Ising model on the hcp lattice, with J₁, J₁′, J₃ and J₄′

The infinite hcp lattice consists of the integer points (x, y, z) with x − y ≡ 0 mod 3 for even z and x − y ≡ 1 mod 3 for odd z, with metric R² = x² + xy + y² + 2z². Each site has a spin σ = ±1, and H = Σ J σᵢσⱼ, counting each pair once, with couplings labelled by symmetry class.

class | R² | example | pairs per site
1 | 3 | (0,0,0) to (1,1,0), Δz = 0 | 3
1′ | 3 | (0,0,0) to (1,0,1), Δz = ±1 | 3
3 | 8 | (0,0,0) to (0,0,2) | 1
4′ | 9 | (0,0,0) to (3,0,0), Δz = 0 | 3

Bound the ground-state energy per site, E₀, for (J₁, J₁′, J₃, J₄′) = (−4, 2, 2, 3), (3, 1, 1, −3), (3, −3, 1, 1), (−5, −2, −3, 5), (−4, 3, −1, 4), (8, 3, 1, −2), (3, 1, −2, −1) and (5, −4, 1, −2).

With spatial averages C = ⟨σᵢσⱼ⟩, the energy per site is E = 3J₁C₁ + 3J₁′C₁′ + J₃C₃ + 3J₄′C₄′. An inequality that holds in every state of a small cluster can be averaged over all the cluster's symmetry images. That makes it a linear constraint on these moments in any configuration, periodic or not. Below, a, b, c, … are the values on a cluster's sites, in order, and brackets give the classes of their pairs. Each step adds a constraint that the last optimum violates, and minimizes E again. The steps were picked from a wider search, with the final certificate known.

For (−4, 2, 2, 3), E = −12C₁ + 6C₁′ + 2C₃ + 9C₄′. Term by term, E ≥ −29 at the moments (C₁, C₁′, C₃, C₄′) = (1, −1, −1, −1).
On the triangle a (0,0,0), b (3,0,0), c (1,1,0) [ac, bc in class 1; ab in 4′], ⟨(a+b−c)²⟩ = 3 − 4C₁ + 2C₄′ ≥ 1, as the sum is odd, so L₁ = 1 − 2C₁ + C₄′ ≥ 0. It was −2 at the last optimum; now linear programming gives E ≥ −17 at (0, −1, −1, −1).
On the triangle a (0,0,0), b (1,0,1), c (0,0,2) [ab, bc in 1′; ac in 3], (a+b+c)² ≥ 1 gives L₂ = 1 + 2C₁′ + C₃ ≥ 0. It was −2; now E ≥ −13 at (0, −1, 1, −1).
On (0,0,0), (3,0,0), (0,3,0) [all pairs in class 4′], (a+b+c)² ≥ 1 gives L₃ = 1 + 3C₄′ ≥ 0. It was −2; now E ≥ −11 at (1/3, −1, 1, −1/3).
On (0,0,0), (1,1,0), (1,0,1) [ab in 1; ac, bc in 1′], (a+b+c)² ≥ 1 gives L₄ = 1 + C₁ + 2C₁′ ≥ 0. It was −2/3; now E ≥ −31/3 at (1/3, −2/3, 1/3, −1/3).
On the triangular bipyramid a (1,0,−1), b (2,−1,0), c (0,0,0), d (1,1,0), e (1,0,1) [bc, bd, cd in 1; ab, ac, ad, be, ce, de in 1′; ae in 3], ⟨(a+b+c+d+e)²⟩ = 5 + 6C₁ + 12C₁′ + 2C₃ ≥ 1, so L₅ = 2 + 3C₁ + 6C₁′ + C₃ ≥ 0. It was −2/3; now E ≥ −10 at (1/3, −1/2, 0, −1/3).
The certificate is E + 10 = (27/4)L₁ + (3/2)L₂ + (3/4)L₃ + (1/2)L₅, in which no term is negative. From above, a search of periodic cells suggests σ = −1 only where 2x − 2y − z ≡ 0, 1, 2, 7 mod 8 (8-site cell). Per cell 8 of 24, 18 of 24, 4 of 8 and 16 of 24 pairs are antiparallel, which matches the optimum, so E₀ = −10.
Relative to the ordering energy (a uniformly random configuration’s energy minus this one’s), 10, the gap went 190%, 70%, 30%, 10%, 3.3%, 0, and dropping one constraint reopens it to 90% (L₁), 10% (L₂), 15% (L₃) or 3.3% (L₅). For general couplings the multipliers are (9J₁′ − 12J₁ − 6J₃)/8 on L₁, (6J₃ − 3J₁′)/4 on L₂, (4J₁ − 3J₁′ + 2J₃ + 8J₄′)/8 on L₃ and (3J₁′ − 2J₃)/4 on L₅. Varying J₄′ alone, the proof holds for J₄′ ≥ 9/4. Below 9/4 the structure is beaten by σ = −1 only where z ≡ 0 mod 2 (2-site cell), with moments (1, −1, 1, 1).

For (3, 1, 1, −3), E = 9C₁ + 3C₁′ + C₃ − 9C₄′. With L₁ to L₅, E ≥ −18 at (−1, 1/3, −1, 1).
On (0,0,0), (1,1,0), (−1,2,0) [all pairs in class 1], (a+b+c)² ≥ 1 gives L₆ = 1 + 3C₁ ≥ 0. It was −2; now E ≥ −13 at (−1/3, 0, −1, 1).
The certificate is E + 13 = (1/2)L₅ + (5/2)L₆ + (1/2)(1 + C₃) + 9(1 − C₄′). Take σ = −1 only where 4x + 3z ≡ 0, 1, 2, 3, 4, 5 mod 12 (12-site cell). Per cell 24 of 36, 18 of 36, 12 of 12 and 0 of 36 pairs are antiparallel, which matches the optimum, so E₀ = −13.
Relative to the ordering energy, 13, the gap went 38%, 0, and dropping one constraint reopens it to 2.6% (L₅) or 38% (L₆). As C₁′ = (1/6)L₅ − (1/6)L₆ − (1/6)(1 + C₃), any configuration within ε of E₀ has −(1/3)ε ≤ C₁′ ≤ (1/3)ε.

For (3, −3, 1, 1), E = 9C₁ − 9C₁′ + C₃ + 3C₄′. With L₁ to L₆, E ≥ −14 at (−1/3, 1, −1, −1/3).
On the sites of L₄, (a+b−c)² ≥ 1 gives L₇ = 1 + C₁ − 2C₁′ ≥ 0. It was −4/3; now E ≥ −8 at (−1/3, 1/3, −1, −1/3).
On the sites of L₂, (a−b+c)² ≥ 1 gives L₈ = 1 − 2C₁′ + C₃ ≥ 0. It was −2/3; now E ≥ −22/3 at (−1/3, 1/3, −1/3, −1/3).
On the sites of L₅, ⟨(b+c+d−a−e)²⟩ = 5 + 6C₁ − 12C₁′ + 2C₃ ≥ 1, so L₉ = 2 + 3C₁ − 6C₁′ + C₃ ≥ 0. It was −4/3; now E ≥ −6 at (−1/3, 1/3, 1, −1/3).
The certificate is E + 6 = L₃ + (3/2)L₆ + (3/2)L₉ + (1/2)(1 − C₃). Take σ = −1 only where x + y + z ≡ 0 mod 2 (4-site cell). Per cell 8 of 12, 4 of 12, 0 of 4 and 8 of 12 pairs are antiparallel, which matches the optimum, so E₀ = −6.
Relative to the ordering energy, 6, the gap went 133%, 33%, 22%, 0, and dropping one constraint reopens it to 33% (L₃), 50% (L₆) or 22% (L₉). For general couplings the multipliers are J₄′ on L₃, (2J₁ + J₁′)/2 on L₆, −J₁′/2 on L₉ and (−J₁′ − 2J₃)/2 on (1 − C₃). Varying J₃ alone, the proof holds for J₃ ≤ 3/2. Above 3/2 the structure is beaten by σ = −1 only where 2x + 2y + z ≡ 0, 3 mod 4 (4-site cell), with moments (−1/3, 0, −1, −1/3).

For (−5, −2, −3, 5), E = −15C₁ − 6C₁′ − 3C₃ + 15C₄′. With L₁ to L₉, E ≥ −17 at (1/3, 2/3, 1, −1/3).
The certificate is E + 17 = 9L₁ + 2L₃ + 3L₇ + 3(1 − C₃). Take σ = −1 only where x − y ≡ 0, 1, 3, 4 mod 12 (8-site cell). Per cell 8 of 24, 4 of 24, 0 of 8 and 16 of 24 pairs are antiparallel, which matches the optimum, so E₀ = −17.
Relative to the ordering energy, 17, dropping one constraint reopens the gap to 71% (L₁) or 24% (L₃). Dropping just L₇ costs nothing. The simpler choice of σ = +1 everywhere has moments (1, 1, 1, 1), so the certificate's nonzero term is L₃ = 4, and it lies 2·4 = 8 above the lower bound.

For (−4, 3, −1, 4), E = −12C₁ + 9C₁′ − C₃ + 12C₄′. With L₁ to L₉, E ≥ −15 at (1/3, −2/3, 1, −1/3).
The certificate is E + 15 = (33/4)L₁ + (5/4)L₃ + (9/2)L₄ + (1 − C₃). Take σ = −1 only where x − y ≡ 0, 3, 7, 10 mod 12 (8-site cell). Per cell 8 of 24, 20 of 24, 0 of 8 and 16 of 24 pairs are antiparallel, which matches the optimum, so E₀ = −15.
Relative to the ordering energy, 15, dropping one constraint reopens the gap to 73% (L₁) or 17% (L₃). Dropping just L₄ costs nothing. The simpler choice of σ = −1 only where z ≡ 0 mod 2 (2-site cell) has moments (1, −1, 1, 1), so the certificate's nonzero term is L₃ = 4, and it lies (5/4)·4 = 5 above the lower bound.

For (8, 3, 1, −2), E = 24C₁ + 9C₁′ + C₃ − 6C₄′. With L₁ to L₉, E ≥ −16 at (−1/3, −1/3, 1, 1).
On a (2,−1,0), b (0,0,0), c (3,0,0), d (1,1,0), e (1,0,1), f (0,2,1) [ab, ac, ad, bd, cd, ef in 1; ae, be, de, df in 1′; bf, ce in a further class 2, with R² = 6; af, cf in a further class 4, with R² = 9; bc in 4′], ⟨(a+2b−c+d+2e+f)²⟩ = 12 + 10C₁ + 18C₁′ − 4C₄′, so L₁₀ = 6 + 5C₁ + 9C₁′ − 2C₄′ ≥ 0. It was −2/3; now E ≥ −142/9 at (−1/3, −7/27, 5/9, 1).
On a (0,0,0), b (1,1,0), c (−1,2,0), d (0,3,0), e (1,0,1), f (0,2,1), add these lines, whose means follow the arrows:
  bc + bd + cd + ef → 4C₁
  2df + ae + be + bf + cf → 6C₁′
  −2ad → −2C₄′
  ce − af → 0, in class 2
Over 2⁶ states the least sum is −4, so L₁₁ = 2 + 2C₁ + 3C₁′ − C₄′ ≥ 0. It was −4/9; now E ≥ −46/3 at (−1/3, −1/9, −1/3, 1).
The certificate is E + 46/3 = L₅ + (19/3)L₆ + L₁₁ + 5(1 − C₄′). Take σ = −1 only where 2x − z ≡ 0, 3, 5 mod 6 (6-site cell). Per cell 12 of 18, 10 of 18, 4 of 6 and 0 of 18 pairs are antiparallel, which matches the optimum, so E₀ = −46/3.
Relative to the ordering energy, 46/3, the gap went 4.3%, 2.9%, 0, and dropping one constraint reopens it to 2.9% (L₅), 50% (L₆) or 2.9% (L₁₁). For general couplings the multipliers are J₃ on L₅, (3J₁ − 2J₁′ + J₃)/3 on L₆, J₁′ − 2J₃ on L₁₁ and 2J₃ − J₁′ − 3J₄′ on (1 − C₄′). Varying J₄′ alone, the proof holds for J₄′ ≤ −1/3. Above −1/3 the structure is beaten by σ = −1 only where y + 2z ≡ 0, 1 mod 4 (8-site cell), with moments (−1/3, −1/3, 1, 1/3).

For (3, 1, −2, −1), E = 9C₁ + 3C₁′ − 2C₃ − 3C₄′. With L₁ to L₁₁, E ≥ −25/3 at (−1/3, −1/9, 1, 1).
The certificate is E + 25/3 = (7/3)L₆ + L₁₁ + 2(1 − C₃) + 2(1 − C₄′). Take σ = −1 only where 2x + 3z ≡ 0, 1, 2 mod 6 (6-site cell). Per cell 12 of 18, 10 of 18, 0 of 6 and 0 of 18 pairs are antiparallel, which matches the optimum, so E₀ = −25/3.
Relative to the ordering energy, 25/3, dropping one constraint reopens the gap to 32% (L₆) or 5.3% (L₁₁). As C₁′ = −1/9 − (2/9)L₆ + (1/3)L₁₁ − (1/3)(1 − C₄′), any configuration within ε of E₀ has −1/9 − (1/6)ε ≤ C₁′ ≤ −1/9 + (1/3)ε.

For (5, −4, 1, −2), E = 15C₁ − 12C₁′ + C₃ − 6C₄′. With L₁ to L₁₁, E ≥ −14 at (−1/3, 1/3, 1, 1).
On the sites of L₁₀, ⟨(a+2b−c+d−2e−f)²⟩ = 12 + 10C₁ − 18C₁′ − 4C₄′, so L₁₂ = 6 + 5C₁ − 9C₁′ − 2C₄′ ≥ 0. It was −2/3; now E ≥ −122/9 at (−1/3, 7/27, 5/9, 1).
On the sites of L₁₁, add:
  bc + bd + cd + ef → 4C₁
  −(ae + be + bf + cf) − 2df → −6C₁′
  −2ad → −2C₄′
  af − ce → 0, in class 2
Over 2⁶ states the least sum is −4, so L₁₃ = 2 + 2C₁ − 3C₁′ − C₄′ ≥ 0. It was −4/9; now E ≥ −38/3 at (−1/3, 1/9, −1/3, 1).
The certificate is E + 38/3 = (8/3)L₆ + L₉ + 2L₁₃ + 4(1 − C₄′). Take σ = −1 only where x + y − z ≡ 0 mod 3 (6-site cell). Per cell 12 of 18, 8 of 18, 4 of 6 and 0 of 18 pairs are antiparallel, which matches the optimum, so E₀ = −38/3.
Relative to the ordering energy, 38/3, the gap went 11%, 7.0%, 0, and dropping one constraint reopens it to 11% (L₆), 3.5% (L₉) or 7.0% (L₁₃). As C₁′ = 1/9 + (2/9)L₆ − (1/3)L₁₃ + (1/3)(1 − C₄′), any configuration within ε of E₀ has 1/9 − (1/6)ε ≤ C₁′ ≤ 1/9 + (1/12)ε.

The searches whose results were kept took 1 s.